Building the Kantorovich potential of three electrons on 10 sites of a square lattice

A finite lattice model has three electrons, at most one per site. The sites are A (0,0), B (1,0), C (2,0), D (0,1), E (1,1), F (2,1), G (0,2), H (1,2), J (2,2), K (1,3):

  A B C
  D E F
  G H J
    K

The screened pair energy 100 exp(−r/5)/r is rounded to w = 82, 53, 34, 29, 20, 18, 17 at squared distances r² = 1, 2, 4, 5, 8, 9, 10. The mean occupations are ρ = A 0.2, B 0.3, C 0.4, D 0.2, E 0.3, F 0.4, G 0.2, H 0.3, J 0.4, K 0.3. A plan is a mixture of configurations (lists of occupied sites) with these means, and V is the least mean repulsion of any plan. No quantum state with these occupations has less.

The pair energies are
   B  C  D  E  F  G  H  J  K
A 82 34 82 53 29 34 29 20 17
B    82 53 82 53 29 34 29 18
C       29 53 82 20 29 34 17
D          82 34 82 53 29 29
E             82 53 82 53 34
F                29 53 82 29
G                   82 34 53
H                      82 82
J                         53

Given any potential u on the sites, call a configuration's repulsion minus its sum of u its net energy. If c is the lowest of the 120 net energies, averaging gives V ≥ c + Σ u_i ρ_i. Start from the Hartree potential Σ_{j≠i} w_ij ρ_j, rounded: u = A 111, B 139, C 117, D 135, E 172, F 149, G 122, H 158, J 128, K 100. The lowest is AFH, with c = 111 − 111 − 149 − 158 = −307, so V ≥ −307 + 401.9 = 94.9.

If every lowest configuration has at most k electrons in a set S, but ρ(S) > k, raising u on S by δ gains δ(ρ(S) − k), until a fuller configuration ties. Each step scans many sets for an S with a large gain. It lists the configurations that are lowest, then one that ties with them soonest and its present net energy.
1. S = EJK has ρ = 1 but gets none from AFH. BGJ has 1 there, at 92 − 139 − 122 − 128 = −297, so δ = 10. Now u = (111, 139, 117, 135, 182, 149, 122, 158, 138, 110), c = −307, V ≥ 104.9.
2. S = CFJ has ρ = 1.2 but gets 1 from AFH, BGJ. CDJ has 2 there, at 92 − 117 − 135 − 138 = −298, so δ = 9. Now u = (111, 139, 126, 135, 182, 158, 122, 158, 147, 110), c = −316, V ≥ 106.7.
3. S = DEFGK has ρ = 1.4 but gets 1 from AFH, BGJ, CDJ. CEK has 2 there, at 104 − 126 − 182 − 110 = −314, so δ = 2. Now u = (111, 139, 126, 137, 184, 160, 124, 158, 147, 112), c = −318, V ≥ 107.5.
4. S = BDEF has ρ = 1.2 but gets 1 from AFH, BGJ, CDJ, CEK. BFH has 2 there, at 140 − 139 − 160 − 158 = −317, so δ = 1. Now u = (111, 140, 126, 138, 185, 161, 124, 158, 147, 112), c = −319, V ≥ 107.7.
5. S = EFJ has ρ = 1.1 but gets 1 from AFH, BFH, BGJ, CDJ, CEK, DFK. CEJ has 2 there, at 140 − 126 − 185 − 147 = −318, so δ = 1. Now u = (111, 140, 126, 138, 186, 162, 124, 158, 148, 112), c = −320, V ≥ 107.8.

The lowest configurations can now be mixed into ρ, and such a plan attains the bound:
probability | configuration | repulsion | sum of u
0.2 | AFH | 29 + 29 + 53 = 111 | 431
0.2 | BGJ | 29 + 29 + 34 = 92 | 412
0.2 | CEK | 53 + 17 + 34 = 104 | 424
0.1 | BFH | 53 + 34 + 53 = 140 | 460
0.1 | CDJ | 29 + 34 + 29 = 92 | 412
0.1 | CEJ | 53 + 34 + 53 = 140 | 460
0.1 | DFK | 34 + 29 + 29 = 92 | 412
Hence V = 0.2·111 + 0.2·92 + 0.2·104 + 0.1·140 + 0.1·92 + 0.1·140 + 0.1·92 = 107.8, which is 93.02 below the mean field, Σ_{i<j} w_ij ρ_i ρ_j = 200.82. Relative to that 93.02, the gap was 14% initially, 3.1% after step 1, 0.32% after step 3 and 0.11% after step 4.

A state with this density exceeds V by its mean net energy above c. The next configurations are AEJ (1 above), DFH (2 above), EGJ (2 above), BDJ (5 above), BFG (5 above) and EFK (5 above). So any state with this density, quantum or classical, whose repulsion is at most 107.9 has at least 90% of its probability on the seven lowest ones.